The mixture A₂₀B₂ in a one-dimensional trap, with Gaussian forces

20 bosons A of mass 3 and two bosons B of mass 1 move in ℝ, each with p²/2m + ½mx² (ħ = ω = 1). A pair at distance r has V = 0.4 exp(−r²/4) for AA, V = 0.8 exp(−r²/4) for AB and V = 0.4 exp(−r²/4) for BB. E is the ground-state energy.

Bounds, including those on the pairs' levels, are rounded outwards (lower ones down, upper ones up). The gap and percentages come from the printed numbers.

The total mass is 60 + 2 = 62. Post's identity makes H − 1/2 a sum of pair terms ½wp² + ½kr² + V, with k = mm′/62 and w = (m + m′)²/(62mm′). Bazley's projection certifies their levels.
pair | number | k | w | √(wk) | first order | level ≥
AA | 190 | 9/62 | 2/31 | 0.09677 | 0.0484 + 0.3703 | 0.4047
AB | 40 | 3/62 | 8/93 | 0.06452 | 0.0323 + 0.6928 | 0.3655
BB | 1 | 1/62 | 2/31 | 0.03226 | 0.0161 + 0.3266 | 0.1483
So E ≥ 0.5 + 190 × 0.4047 + 40 × 0.3655 + 0.1483 = 92.1613.

The internal kinetic energy of A₂₀ and B₂ can be reshared, since any normalized mix of pᵢ − P/N, pⱼ − P′/N′ and two species' relative momentum is conjugate to r, with P and P′ their total momenta. A share s from N bosons of total mass M gives like pairs w = 4s/M, and n unlike pairs √w = Σ√(s(N − 1)²/Mn) + √((M + M′)²/62MM′n). A gives 0.548 (was 30/31) to AA and 0.452 (was 1/31) to AB; B gives 0.959 (was 30/31) to AB and 0.041 (was 1/31) to BB (0.43 s to optimize).
pair | w, rounded down | √(wk) | first order | level ≥
AA | 0.548 × 1/15 ≥ 0.036533 | 0.07282 | 0.0364 + 0.3771 | 0.4000
AB | [√(0.452 × 361/2400) + √(0.959 × 1/80) + √(31/2400)]² ≥ 0.23414 | 0.1064 | 0.0532 + 0.6426 | 0.4049
BB | 0.041 × 2 ≥ 0.082000 | 0.03637 | 0.0182 + 0.3199 | 0.1526
Now E ≥ 0.5 + 190 × 0.4000 + 40 × 0.4049 + 0.1526 = 92.8486.

From above take exp(−½Σar²), with a = 0.061 for AA, 0.0037 for AB and 0.013 for BB. A pair has ⟨r²⟩ = (1/2)R and ⟨exp(−r²/4)⟩ = (1 + R/4)^(−1/2), where R is its resistance in a network of conductances a. Modes within A have stiffness 20 × 0.061 + 2 × 0.0037 = 1.2274 and within B have stiffness 20 × 0.0037 + 2 × 0.013 = 0.1. Energies are rounded up.
pair | R | (1/4)a(1/m + 1/m′) | (1/4)kR | ⟨V⟩ | all such pairs
AA | 2/1.2274 ≈ 1.629 | 0.0102 | 0.0592 | 0.3372 | 77.2540
AB | (19/20)/1.2274 + (1/2)/0.1 + 1/0.1480 ≈ 12.53 | 0.0013 | 0.1516 | 0.3936 | 21.8600
BB | 2/0.1 ≈ 20.00 | 0.0065 | 0.0807 | 0.1633 | 0.2505
With the centre of mass, E ≤ 99.8645.

So 92.8486 ≤ E ≤ 99.8645. The gap 7.0159 is 8.8% of the trial state's Σ|⟨V⟩| = 80.0, and resharing closed 9% of Post's. Gaussians of the unrounded widths overshoot the reshared levels by totals of 0.3810 for AA, 5.7988 for AB and 0.0924 for BB, leaving 0.7437 for the trial state's extra kinetic energy and rounding.

Changing only AB gives:
V for AB | A's share to AB | Post | reshared | upper
−0.8 exp(−r²/4) | 0.681 | 49.325 | 50.890 | 51.469
0.4 exp(−r²/4) | 0.21 | 88.929 | 89.162 | 91.100
1.6 exp(−r²/4) | 0.573 | 95.257 | 96.281 | 113.768